Extinction rate of an epidemic with a latent stage

Each site of an infinite chain is empty (0) or holds a particle (exposed, E, or infectious, I). Strings of adjacent sites change as follows:
I → 0 at rate 1
E → I at rate 0.25
I0 → IE and 0I → EI at rate 0.5 each
Bound the gap α above the empty state: the supremum of the rates at which the mean particle number decays exponentially from every finite start.

Bounds are rounded outwards (lower ones down, upper ones up). The percentage width comes from the printed bounds.

Let [w] count the occurrences of a pattern w, with * for any site, and let a prime denote the expected rate of change. Empty sites can be eliminated, as in [E0] = [E] − [EE] − [EI]. Then
[E]′ = −0.25[E] + [I] − 0.5[EI] − 0.5[IE] − [II]
[I]′ = 0.25[E] − [I]

Lower bounds. These equations need not close. It is enough to find a combination F, at least a multiple of the particle number, with F′ ≤ −γF in every finite configuration; then α ≥ γ.
- F = [E] + [I] has F′ = −0.5[EI] − 0.5[IE] − [II]. On the configurations E, I, EE, EI, IE, II, −F′/F is 0, 0, 0, 0.25, 0.25, 0.50. In general −F′ = 0.5[EI] + 0.5[IE] + [II] ≥ 0, which does not show decay.

Upper bounds. Ending the process once its particles span more than 2 sites only speeds the decay. The shapes E, I, EE, EI, IE, II then have the generator G = [[−0.25,0.25,0,0,0,0], [0,−2,0,0.5,0.5,0], [0,0,−0.5,0.25,0.25,0], [1,0,0,−1.75,0,0.25], [1,0,0,0,−1.75,0.25], [0,2,0,0,0,−3]]. The vector f = (36, 13, 35, 24, 24, 9) has −Gf = (5.75, 2, 5.5, 3.75, 3.75, 1) ≤ 0.160f, so α ≤ 0.160. Widths 1, 2, 3, 5, 7 with f optimized give 0.250, 0.160, 0.119, 0.0911, 0.0845 (the last in 2 s).

An F with F′ ≥ −γF likewise gives α ≤ γ. Linear programs over the patterns up to each length, verified in integers, give:
length | α ≥ | α ≤ | seconds
1 | none | 1.00 | 0.2
2 | 0.0741 | 0.127 | 0.2
3 | 0.0807 | 0.0999 | 0.3
4 | 0.0817 | 0.0900 | 0.7
5 | 0.0820 | 0.0859 | 6

So 0.0820 ≤ α ≤ 0.0845, a width of 3.0% of the upper bound. Of the lengths tried, 2 is the first to prove exponential extinction.